Lowest level of a polyomino of 18 squares with attractive walls

· · · A · ·
· B C D E F
G H I J K ·
L M N O P ·
· Q R · · ·

In the union of these 18 unit squares, a particle has the energy ∫|∇ψ|² + ∮αψ², so that ∂ψ/∂n + αψ = 0 on the boundary. Here α = −0.5 on every wall. Bound the lowest eigenvalue λ, in the continuum. Also bound s = ∫ψ² over the walls with α = −0.5, for the normalized ground state.

Bounds are rounded outwards (lower ones down, upper ones up). Gaps and the bounds on s come from the printed numbers.

A constant ψ gives λ ≤ (−0.5×22)/18 = −11/18. Along a straight run of squares, the energy per unit probability is at least the lowest level of an interval with the same length and end coefficients.

direction | runs | length | α at the ends | level ≥
along x | A | 1 | −0.5, −0.5 | −1.090
along x | BCDEF, GHIJK, LMNOP | 5 | −0.5, −0.5 | −0.318
along x | QR | 2 | −0.5, −0.5 | −0.596
along y | ADJO, BHMQ, CINR | 4 | −0.5, −0.5 | −0.360
along y | EKP | 3 | −0.5, −0.5 | −0.436
along y | F | 1 | −0.5, −0.5 | −1.090
along y | GL | 2 | −0.5, −0.5 | −0.596

No square's two runs are cheaper than A's, so slicing gives λ ≥ −1.45.

From above, try a piecewise bilinear ψ with these corner values:

 ·  ·  · 10 10  ·  ·
 ·  2  2  4  6 11 18
 2  1  1  2  3  8 19
 1  1  1  1  2  4  ·
 2  1  1  1  3  4  ·
 ·  2  1  2  ·  ·  ·

Summed over A to R, ∫|∇ψ|² = (160 + 6 + 28 + 52 + 204 + 508 + 4 + 0 + 4 + 12 + 120 + 4 + 0 + 0 + 16 + 16 + 4 + 4)/6 = 571/3 and ∫ψ² = (2104 + 84 + 196 + 532 + 1866 + 7306 + 58 + 36 + 58 + 150 + 708 + 58 + 36 + 36 + 118 + 388 + 58 + 58)/36 = 6925/18. The integral of ψ² is 1145 where α = −0.5. So λ ≤ −6879/6925 ≤ −0.9933.

Hersch's method gives each shared edge its own number p, and adds p∫ψ² over that edge to the energy on one side and −p∫ψ² on the other, which changes nothing in total. Each square then separates into intervals with these Robin coefficients at their ends (α at walls), and λ is at least the lowest square's level. The table gives each interval's two coefficients and its ground state, with rounded constants and coordinates measured within the square, and adds up the exact levels, each rounded down.

square | x ends: ground state | y ends: ground state | level ≥
A | (−0.5, −0.5): cosh(1.04x − 0.52) | (0.94, −0.5): sinh(0.162y + 0.17) | −1.090 − 0.027 = −1.117
B | (−0.5, −0.39): cosh(0.982(1−x) − 0.42) | (0.68, −0.5): sinh(0.389y + 0.65) | −0.965 − 0.152 = −1.117
C | (0.39, −0.86): cosh(0.972x + 0.43) | (0.65, −0.5): sinh(0.408y + 0.74) | −0.945 − 0.167 = −1.112
D | (0.86, −0.52): sinh(0.310x + 0.38) | (0.61, −0.94): cosh(1.00y + 0.71) | −0.097 − 1.008 = −1.105
E | (0.52, −0.94): cosh(1.02x + 0.56) | (0.86, −0.5): sinh(0.250y + 0.30) | −1.046 − 0.063 = −1.109
F | (0.94, −0.5): sinh(0.162x + 0.17) | (−0.5, −0.5): cosh(1.04y − 0.52) | −0.027 − 1.090 = −1.117
G | (−0.5, −0.01): cosh(0.777(1−x) − 0.013) | (0.11, −0.5): cosh(0.713y + 0.16) | −0.604 − 0.510 = −1.114
H | (0.01, −0.38): cosh(0.652x + 0.015) | (0.26, −0.68): cosh(0.830y + 0.32) | −0.425 − 0.690 = −1.115
I | (0.38, −0.59): cosh(0.683x + 0.63) | (0.26, −0.65): cosh(0.799y + 0.34) | −0.466 − 0.639 = −1.105
J | (0.59, −0.72): cosh(0.761x + 1.0) | (0.33, −0.61): cosh(0.727y + 0.49) | −0.579 − 0.530 = −1.109
K | (0.72, −0.5): sinh(0.361x + 0.55) | (0.33, −0.86): cosh(0.988y + 0.35) | −0.131 − 0.976 = −1.107
L | (−0.5, 0.23): cosh(0.650(1−x) + 0.37) | (−0.5, −0.11): cosh(0.830(1−y) − 0.13) | −0.422 − 0.690 = −1.112
M | (−0.23, −0.29): cosh(0.738x − 0.32) | (−0.28, −0.26): cosh(0.752(1−y) − 0.36) | −0.545 − 0.566 = −1.111
N | (0.29, −0.79): cosh(0.930x + 0.32) | (0.04, −0.26): cosh(0.498y + 0.080) | −0.866 − 0.249 = −1.115
O | (0.79, −0.57): sinh(0.463x + 0.67) | (−0.5, −0.33): cosh(0.949(1−y) − 0.36) | −0.215 − 0.901 = −1.116
P | (0.57, −0.5): sinh(0.458x + 1.1) | (−0.5, −0.33): cosh(0.949(1−y) − 0.36) | −0.211 − 0.901 = −1.112
Q | (−0.5, −0.15): cosh(0.851(1−x) − 0.18) | (−0.5, 0.28): cosh(0.623(1−y) + 0.48) | −0.725 − 0.388 = −1.113
R | (0.15, −0.5): cosh(0.692x + 0.22) | (−0.5, −0.04): cosh(0.793(1−y) − 0.050) | −0.480 − 0.629 = −1.109

Hence λ ≥ −1.117, set by A, B and F. Subdividing tightens this. Each row below uses the optimal p on its grid for the lower bound, and Rayleigh–Ritz with piecewise biquadratic functions for the upper one. Graded parts grow as 1:3:5:… from both ends.

parts per side | numbers p | functions | lower | upper | gap/(−upper) | time
1 | 25 | 95 | −1.114 | −1.083 | 2.9% | 8 ms
2 equal | 122 | 333 | −1.101 | −1.087 | 1.3% | 20 ms
4 graded | 532 | 1241 | −1.0929 | −1.0893 | 0.33% | 40 ms
8 graded | 2216 | 4785 | −1.09062 | −1.08968 | 0.086% | 0.2 s
16 graded | 9040 | 18785 | −1.08999 | −1.08974 | 0.023% | 0.8 s

If α = −0.5 is changed to β, the old ground state shows that the new level is at most −1.08974 + (β + 0.5)s.

β | lower | upper | hence
−0.75 | −2.0484 | −2.0477 | s ≤ 3.84
−0.55 | −1.2643 | −1.2637 | s ≤ 3.50
−0.45 | −0.92626 | −0.92589 | s ≥ 3.26
−0.25 | −0.39698 | −0.39689 | s ≥ 2.77

The best biquadratic trial state has s = 3.38, with 29.1% along the right of F, 26.3% along the top of EF, 19.1% along the bottom of F, 8.4% along the top of A and 17.1% along the other twelve.